3 particles with the inverse-cube repulsion 1/r³ in a periodic 2D cell

3 identical classical particles lie in a periodic cell of area 3, which is a √3 : 2 rectangle. They and their images interact by v(r) = 1/r³. Enclose e₀, the least value of the energy per particle e.

Bounds, including those on the frustration, are rounded outwards (lower ones down, upper ones up). Gaps come from the printed bounds.

The edges are 1.612, 1.861, and the wave exp(2πik·x) with indices (n₁ n₂) has k² = q/10.392, where q = 4n₁² + 3n₂². Take Ewald's split v = s + w with s = ∫ exp(−τr²) τ^(1/2) dτ/Γ(3/2) over τ > π, and let a hat denote the Fourier transform. Then e = b + ½ Σ s(r) + ½ Σ m ŵ(k). The first sum is over a particle's partners and images, averaged over particles, and the second over k ≠ 0, with m = |Σ exp(2πik·x)|²/9. The constant is b = [ŵ(0) − w(0)]/2 = 4.1888. Both sums are nonnegative, and a particle's own images give 0.000244, so e₀ ≥ 4.189.

A Bravais lattice fits if its reciprocal basis has integer indices with determinant ±3. The best found are:
basis | q | first three r (partners) | ½ Σ s | ½ Σ m ŵ | e, at most
(1 1) (1 −2) | 7, 16 | 0.821 (2), 1.241 (2), 1.352 (2) | 0.4450 | 0.2404 | 4.875
(1 0) (0 3) | 4, 27 | 0.62 (2), 1.241 (2), 1.612 (2) | 2.065 | 0.822 | 7.08
(0 1) (3 0) | 3, 36 | 0.537 (2), 1.075 (2), 1.612 (2) | 4.00 | 1.33 | 9.52
The best of 303 numerical descents is lower by 0.068. Its fractional coordinates are about (0 0), (0 0.55), (0.5 0.27). A particle's nearest partners average 0.67 at 0.84, 2.67 at 0.95 and 0.67 at 1.02, and its verified energy gives e₀ ≤ 4.807.

Following Delsarte and Yudin, move a function g(x) = Σ g_k cos(2πk·x)/3 from the first sum to the second. Both stay nonnegative if g lies below s summed over images and g_k ≥ −ŵ(k), and the bound rises by [g₀ − g(0)]/2. Linear programs find g, and Taylor bounds on boxes prove the inequality. Gaps are relative to the 0.618 between b and the upper bound. Unused waves have g_k = 0, so their ½ Σ m ŵ is dropped, which is listed for the best trial on the same scale. The relaxed (dual) optimum can give an unused wave an impossible m ≤ −0.002, and the first with k² < 5.5 is named.
q up to | waves | lower bound | gap | dropped | violated | seconds
3 | 2 | 4.361 | 72% | 33% | m(1 0) = −0.33 | 0.06
4 | 4 | 4.443 | 59% | 18% | m(2 2) = −0.10 | 0.06
7 | 8 | 4.596 | 34% | 4.4% | m(2 2) = −0.12 | 0.03
19 | 20 | 4.623 | 30% | under 0.1% | m(2 2) = −0.11 | 0.06
31 | 30 | 4.629 | 29% | under 0.1% | m(3 0) = −0.26 | 0.04
52 | 50 | 4.630 | 29% | under 0.1% | – | 0.08
So 4.630 ≤ e₀ ≤ 4.807.

Some waves of the best certificate, with m averaged over those related by symmetry (uncertified; 0 means zero within the solvers' tolerance):
indices | number | q | k | ŵ | ŵ + g_k | m, relaxed | m, trial
(0 1) | 2 | 3 | 0.537 | 1.30 | 1.33 | 0 | 0.056
(1 0) | 2 | 4 | 0.620 | 0.813 | 0.627 | 0 | 0.11
(1 1) | 4 | 7 | 0.821 | 0.229 | 0 | 0.33 | 0.19
(0 2) | 2 | 12 | 1.075 | 0.0341 | 0 | 0.20 | 0.093
(1 2) | 4 | 16 | 1.241 | 0.00811 | 0 | 0.80 | 0.94
(2 0) | 2 | 16 | 1.241 | 0.00811 | 0 | 0.80 | 1
(2 1) | 4 | 19 | 1.352 | 0.00285 | 0 | 0.20 | 0.056
(0 3) | 2 | 27 | 1.612 | 0.000188 | 0 | 0.33 | 0.38
(2 2) | 4 | 28 | 1.641 | 0.000135 | 0.011 | 0 | 0.093
Over all waves, and from unrounded values, the trial's ½ Σ (ŵ + g_k) m is 83% of the gap, with 42% from (0 1), and its pairs' s − g is the rest.

The infinite triangular crystal has e = 4.446. This cell provably frustrates it, by between 0.18 and 0.37 per particle.